16 + 4 unequal charges on the sphere S³ with the long-range repulsion −r

20 classical particles lie on the unit sphere in ℝ⁴: 16 of kind A with charge q = 1 and 4 of kind B with charge q = 3. A pair at chord distance r has the energy qq′ times −r. Enclose the lowest total energy E₀.

Bounds are rounded outwards (lower ones down, upper ones up). Unless stated otherwise, gaps come from the printed bounds.

With t = x·y = 1 − r²/2, two unit charges have f(t) = −(2 − 2t)^(1/2). The zonal polynomials of S³ are P₁ = t, P₂ = (4t² − 1)/3, P₃ = 2t³ − t, P₄ = (16t⁴ − 12t² + 1)/5, … By the addition theorem, Σ_ij z_i z_j P_k(t_ij) ≥ 0 for any weights z.

First take z = q. Then any h = Σ c_k P_k ≤ f with c₁, c₂, … ≥ 0 gives E₀ ≥ [784c₀ − 52h(1)]/2, as Σq = 28 and Σq² = 52. That is the Delsarte–Yudin problem for M = 196/13 ≈ 15.077 equal particles. If their low multipoles vanished, a particle's partners would have Σ t^j = M⟨t^j⟩ − 1, with the uniform average ⟨t^j⟩, that is −1, 2.7692, −1, 0.8846, −1, … The best h of degree m touches f at the nodes t of their Gauss or Radau rule, with weights w, and proves 26 Σ w f. The table uses the unrounded t and w.
m | t (w) | f(t) | lower bound
1 | −0.071 (14.08) | −1.464 | −535.7
2 | −1 (2.56), 0.135 (11.52) | −2.000, −1.315 | −526.88
3 | −0.594 (5.81), 0.296 (8.27) | −1.785, −1.187 | −524.706
4 | −1 (0.32), −0.540 (5.8), 0.308 (7.96) | −2.000, −1.755, −1.176 | −524.634

A single h touches f at the same t for all pairs, whatever their charges. Instead give pairs of the kinds a and b their own h_ab = c_ab + Σ G_k[a, b] P_k ≤ f. If the matrices G_k are positive semidefinite, each multipole term T_k = ½ Σ_ij q_i q_j G_k[a_i, a_j] P_k(t_ij) is nonnegative, and E is a constant plus Σ_pairs qq′(f − h_ab) + Σ T_k. A certificate of degree 4, checked in interval arithmetic, is
h_AA = −1.36281 + 0.7632 P₁ + 0.1687 P₂ + 0.0611 P₃ + 0.0184 P₄
h_AB = −1.36789 + 0.7451 P₁ + 0.1428 P₂ + 0.0349 P₃ + 0.0031 P₄
h_BB = −1.37404 + 0.7275 P₁ + 0.1209 P₂ + 0.02 P₃ + 0.0006 P₄
The G_k pass an exact positivity test, with determinants 5.4×10⁻⁵, 4.0×10⁻⁶, 4.0×10⁻⁶, 1.4×10⁻⁶. The constant is qq′c_ab for each pair, less ½q² Σ_k G_k[a, a] for each particle:
E₀ ≥ 120 × (−1.36281) + 192 × (−1.36789) + 54 × (−1.37404) − 8 × 1.0114 − 18 × 0.869 = −524.10344.

Semidefinite programs give the best certificates. The middle columns are the dual optimum's nearest shell with at least 0.05 partners, as t (partners), and are uncertified.
degree | A around A | A around B | B around B | lower bound | seconds
1 | −0.001 (15) | −0.085 (16) | −0.176 (3) | −535.5 | 0.07
2 | 0.244 (12.75) | 0.107 (12.15) | −0.044 (3) | −526.64 | 0.1
4 | 0.531 (6.99) | 0.231 (9.06) | 0.011 (2.84) | −524.088 | 0.2
5 | 0.546 (6.59) | 0.265 (7.63) | 0.035 (3) | −523.9889 | 0.3
9 | 0.555 (6.47) | 0.25 (7.59) | 0.055 (3) | −523.9841 | 0.4
16 | 0.555 (6.47) | 0.251 (7.59) | 0.055 (3) | −523.9841 | 0.9

The best of 800 numerical descents has its nearest pairs in these ranges (up to four in a row).
pairs | t (partners) | energy of all such pairs
A around A | 0.66 to 0.49 (5.25), 0.39 to 0.38 (0.38), 0.28 to 0.09 (1.75), 0.005 to −0.36 (4.25) | −161.49259
A around B | 0.35 to 0.19 (7.5), 0.12 (0.5), 0.04 to 0.01 (0.5), −0.26 to −0.4 (2) | −282.88051
B around B | 0.05 to 0.04 (2.5), −0.84 (0.5) | −79.54666
So −523.9841 ≤ E₀ ≤ −523.9197. Relative to the correlation energy (the 26.85 saved over random positions), the gap is 2.7% with a single h of degree 4, and with matrices 43% at degree 1, 10% at 2, 0.63% at 4, 0.26% at 5, 0.24% at 9 and 0.24% at 16.

From unrounded values, the last gap comes from T₆ (19%), f − h on BB pairs (18%), f − h on AB pairs (18%), T₅ (17%) and other terms, each no larger (28% in all). In the degree-16 certificate, the top eigenvectors of G₁, G₂, …, times the charges, weight a B 2.92, 2.45, 1.51, 0.24 times as much as an A, against the charge ratio 3.